Bounds on the magnetization curve of the spin-1/2 Heisenberg antiferromagnet on a bond-depleted diamond lattice, J = (3/4, 1, 1)

Spins 1/2 sit on an infinite diamond lattice with 1/4 of its bonds removed. Its 3D cell has eight sites (A1 to A8), and A7(0,0,−1) is A7 shifted by (0,0,−1) cells. Each cell's twelve bonds form three symmetry classes:
class 1, J₁ = 3/4: A1–A2, A3–A8, A4–A6, A5–A7 (making dimers)
class 2, J₂ = 1: A1–A5, A2–A7(0,0,−1), A3–A4, A6–A8(0,0,1) (making dimers)
class 3, J₃ = 1: A1–A3, A2–A8(0,1,0), A4–A5(−1,−1,0), A6–A7(−1,0,0) (making dimers)
H = Σ J Sᵢ·Sⱼ − h Σ Sᶻᵢ counts each bond once, with ħ = 1. Bound the ground-state energy per site e at every h ≥ 0, and the field h* at which all spins become polarized.

Decimal bounds and ranges are rounded outwards (lower ends down, upper ends up). Gaps come from the rounded bounds.

Let c₁, c₂, c₃ be the mean of ⟨S·S⟩ over each class, and m that of ⟨Sᶻ⟩. Then e = (3/8)c₁ + (1/2)c₂ + (1/2)c₃ − hm. A piece with total spin T has Tᶻ ≤ T, so any rising line under its levels, plotted against T, is an operator inequality in Tᶻ. Averaged over the piece's symmetry copies, it holds for these means in any state. S₁, S₂, … are a piece's spins as listed, and a sum of spins shares its letter with its quantum number.

The bond A1–A2 has levels −3/4, 1/4 at T = 0, 1, so c₁ ≥ max[−3/4, 2m − 3/4].
The bond A1–A5 likewise gives c₂ ≥ max[−3/4, 2m − 3/4].
The bond A1–A3 likewise gives c₃ ≥ max[−3/4, 2m − 3/4].
(a) On the three-arm star {A1, A2, A3, A5}, K = S₂+S₃+S₄ and T = S₁+K give S₁·K = (1/2)T(T+1) − (1/2)K(K+1) − 3/8. Its lowest level for each T is −3/4, −5/4, 3/4 at T = 0, 1, 2, and Tᶻ averages to 4m. So
  c₁ + c₂ + c₃ ≥ max[−5/4, 8m − 13/4].
(b) On the two-arm star {A1, A3, A5}, K = S₂+S₃ and T = S₁+K give S₁·K = (1/2)T(T+1) − (1/2)K(K+1) − 3/8. Its lowest level for each T is −1, 1/2 at T = 1/2, 3/2, and Tᶻ averages to 3m. So
  c₂ + c₃ ≥ max[−1, (9/2)m − 7/4].

Minimizing e under these, with c₁ ≤ 1/4, c₂ ≤ 1/4, c₃ ≤ 1/4 and |m| ≤ 1/2, gives a broken line:
h | optimal c₁, c₂, c₃ | optimal m | e ≥
0 to 1/2 | −1/4, −1/2, −1/2 | 1/8 | −19/32 − (1/8)h
1/2 to 11/4 | −5/12, −5/12, −5/12 | 1/6 | −55/96 − (1/6)h
above 11/4 | 1/4, 1/4, 1/4 | 1/2 | 11/32 − (1/2)h
As e is concave in h, and its slope is at least −1/2, only the corners need proof, each by a positive combination of the inequalities:
  h = 0: e = (3/8)(c₁ + c₂ + c₃) + (1/8)(c₂ + c₃) ≥ −15/32 − 1/8 = −19/32
  h = 1/2: e = (1/8)(c₂ − 2m) + (1/8)(c₃ − 2m) + (3/8)(c₁ + c₂ + c₃) ≥ −3/32 − 3/32 − 15/32 = −21/32
  h = 11/4: e = (3/8)(c₁ − 2m) + (1/2)(c₂ − 2m) + (1/2)(c₃ − 2m) ≥ −9/32 − 3/8 − 3/8 = −33/32

Trial states give upper bounds. In the cone state the spins have azimuth 0° at A1, 180° at A2, 180° at A3, 0° at A4, 180° at A5, 180° at A6, 0° at A7, 0° at A8 in every cell, and one polar angle θ. So e ≤ −(11/32) sin²θ + (11/32) cos²θ − (1/2)h cos θ, which is least at cos θ = (4/11)h, up to 1.
State 1 has each class-2 bond at its lowest level with T = Tᶻ = 0: c₁ = 0, c₂ = −3/4, c₃ = 0 and m = 0, so e ≤ −3/8.
State 2 has all spins up: c₁ = 1/4, c₂ = 1/4, c₃ = 1/4 and m = 1/2, so e ≤ 11/32 − (1/2)h.

The pieces are added one at a time below. Gaps are relative to 0.375, the size of the trial energy at h = 0. The last column is what the inequalities allow once e is at most the trial energy, before that is rounded.
h | e ≥ from bonds | with (a) | with (b) | e ≤ | gap | m over its saturated value
0 | −1.032 | −0.657 | −0.594 | −0.375 (state 1) | 58% | ≤ 0.48
0.5 | −1.032 | −0.657 | −0.657 | −0.375 (state 1) | 75% | ≤ 0.59
1 | −1.032 | −0.740 | −0.740 | −0.434 (cone) | 82% | ≤ 0.69
1.5 | −1.032 | −0.823 | −0.823 | −0.548 (cone) | 73% | ≤ 0.78
2 | −1.032 | −0.907 | −0.907 | −0.707 (cone) | 53% | 0.11 to 0.87
2.5 | −1.032 | −0.990 | −0.990 | −0.911 (cone) | 21% | 0.25 to 0.96

Above h = 11/4 the lower bound equals the polarized state's energy, so h* ≤ 11/4 = 2.75. The cone is lower than that state up to h = 11/4. So h* = 11/4 exactly.